Bounds without integrals for a particle on the 4-sphere

(a) A particle on the unit 4-sphere has H = −∇² + V with V = −2 cos θ + cos²θ − cos³θ (ħ²/2m = 1), where θ is the angle from a pole. E₀ is its lowest energy. Enclose E₀ between the extremes of local energies.
(b) As in (a), with V = −2 cos θ + cos²θ − 2 cos³θ.
(c) As in (a), with V = −2 cos θ + cos²θ − 16 cos³θ.

Bounds are rounded outwards (lower ones down, upper ones up). Gaps and percentages come from the rounded numbers as printed.

(a) The ground state has no node, so work among functions of θ alone. Here ∇²ψ = ψ″ + 3ψ′ cot θ, with weight sin³θ. With c = cos θ ∈ [−1, 1], V = −c³ + c² − 2c.

The positive function φ = exp(−∫W dθ) has the local energy U = Hφ/φ = V + div W − W², where div W = W′ + 3W cot θ. Barta's inequality gives E₀ ≥ inf U. If φ has finite energy, its energy is an average of U, so E₀ ≤ sup U too.

With W = a sin θ, U = −c³ + (a² + 1)c² + (4a − 2)c − a², and inf U is largest near a = 0.447. For W = (12/25) sin θ,
  div W = 48c/25 and W² = 144/625 − 144c²/625
  U = −c³ + 769c²/625 − 2c/25 − 144/625
  U + 6/25 = −c³ + 769c²/625 − 2c/25 + 6/625 = (1/6)(c − 6/25)² + c²(3989/3750 − c) ≥ 0
so E₀ ≥ −6/25 = −0.24.

The same form can make sup U small instead. For W = (3/4) sin θ,
  div W = 3c and W² = 9/16 − 9c²/16
  U = −c³ + 25c²/16 + c − 9/16
  1 − U = c³ − 25c²/16 − c + 25/16 = (c + 1)(1 − c)(25/16 − c) ≥ 0
so E₀ ≤ 1. Here φ is smooth and bounded.

So −0.24 ≤ E₀ ≤ 1.00, a gap of 64% of the zero-point energy (1.94). Numerically (uncertified) E₀ ≈ −0.064. On the same scale the lower bound misses it by 9.1%, and the upper by 55%.

(b) With c = cos θ ∈ [−1, 1], V = −2c³ + c² − 2c.

With W = (bc² + a) sin θ, U = b²c⁶ + (2ab − b²)c⁴ + (6b − 2)c³ + (a² − 2ab + 1)c² + (4a − 2b − 2)c − a², and inf U is largest near a = 0.512 and b = 0.167. For W = (c²/8 + 11/20) sin θ,
  div W = 3c³/4 + 39c/20 and W² = −c⁶/64 − 39c⁴/320 − 33c²/200 + 121/400
  U = c⁶/64 + 39c⁴/320 − 5c³/4 + 233c²/200 − c/20 − 121/400
  U + 8/25 = (1/28)(c − 7/10)² + c²(1 − c)[(1 − c)[(1/64)(c + 1)² + 49/320] + 151/160] + 47c²/2800 ≥ 0
so E₀ ≥ −8/25 = −0.32.

The same form can make sup U small instead. For W = (c²/2 + 1/2) sin θ,
  div W = 3c³ + c and W² = −c⁶/4 − c⁴/4 + c²/4 + 1/4
  U = c⁶/4 + c⁴/4 + c³ + 3c²/4 − c − 1/4
  1 − U = −c⁶/4 − c⁴/4 − c³ − 3c²/4 + c + 5/4 = (c + 1)(1 − c)[(1/5)(c + 5/2)² + c⁴/4 + 3c²/10] ≥ 0
so E₀ ≤ 1. Here φ is smooth and bounded.

So −0.32 ≤ E₀ ≤ 1.00, a gap of 46% of the zero-point energy (2.84). Numerically (uncertified) E₀ ≈ −0.163. On the same scale the lower bound misses it by 5.5%, and the upper by 41%.

(c) With c = cos θ ∈ [−1, 1], V = −16c³ + c² − 2c.

With W = ac sin θ, U = a²c⁴ − 16c³ + (−a² + 5a + 1)c² − 2c − a, and inf U is largest near a = 3.41. For W = (7c/2) sin θ,
  div W = 35c²/2 − 7/2 and W² = 49c²/4 − 49c⁴/4
  U = 49c⁴/4 − 16c³ + 25c²/4 − 2c − 7/2
  U + 9/2 = 49c⁴/4 − 16c³ + 25c²/4 − 2c + 1 = (49/4)c²(c − 32/49)² + (c − 1)² + 5c²/196 ≥ 0
so E₀ ≥ −9/2 = −4.5.

The same form can make sup U small instead. For W = −4c sin θ,
  div W = 4 − 20c² and W² = 16c² − 16c⁴
  U = 16c⁴ − 16c³ − 35c² − 2c + 4
  13/3 − U = −16c⁴ + 16c³ + 35c² + 2c + 1/3 = 3(c + 1/3)² + c²(c + 1)(32 − 16c) ≥ 0
so E₀ ≤ 13/3 < 4.34. Here φ is smooth and bounded.

With W = (bc + a) sin θ, U = b²c⁴ + (2ab − 16)c³ + (a² − b² + 5b + 1)c² + (−2ab + 4a − 2)c − a² − b, and inf U is largest near a = 1.11 and b = 2.22. For W = (9c/4 + 13/12) sin θ,
  div W = 45c²/4 + 13c/3 − 9/4 and W² = −81c⁴/16 − 39c³/8 + 35c²/9 + 39c/8 + 169/144
  U = 81c⁴/16 − 89c³/8 + 301c²/36 − 61c/24 − 493/144
  U + 15/4 = (c − 5/6)²[(81/16)(c − 43/162)² + 25/2592] + (1493/20736 − 7c/108) ≥ 0
so E₀ ≥ −15/4 = −3.75.

The same form can make sup U small instead. For W = (9/2 − 3c/2) sin θ,
  div W = −15c²/2 + 18c + 3/2 and W² = −9c⁴/4 + 27c³/2 − 18c² − 27c/2 + 81/4
  U = 9c⁴/4 − 59c³/2 + 23c²/2 + 59c/2 − 75/4
  −5/3 − U = (c − 3/4)²[(c + 1)(227/8 − 9c/4) + 37/64] + (2449/3072 − 49c/64) ≥ 0
so E₀ ≤ −5/3 < −1.66. Here φ is smooth and bounded.

So −3.75 ≤ E₀ ≤ −1.66, a gap of 16% of the zero-point energy (13.4). Numerically (uncertified) E₀ ≈ −3.561. On the same scale the lower bounds −4.50 and −3.75 miss it by 7.0% and 1.4%, and the upper bounds 4.34 and −1.66 by 59% and 14%.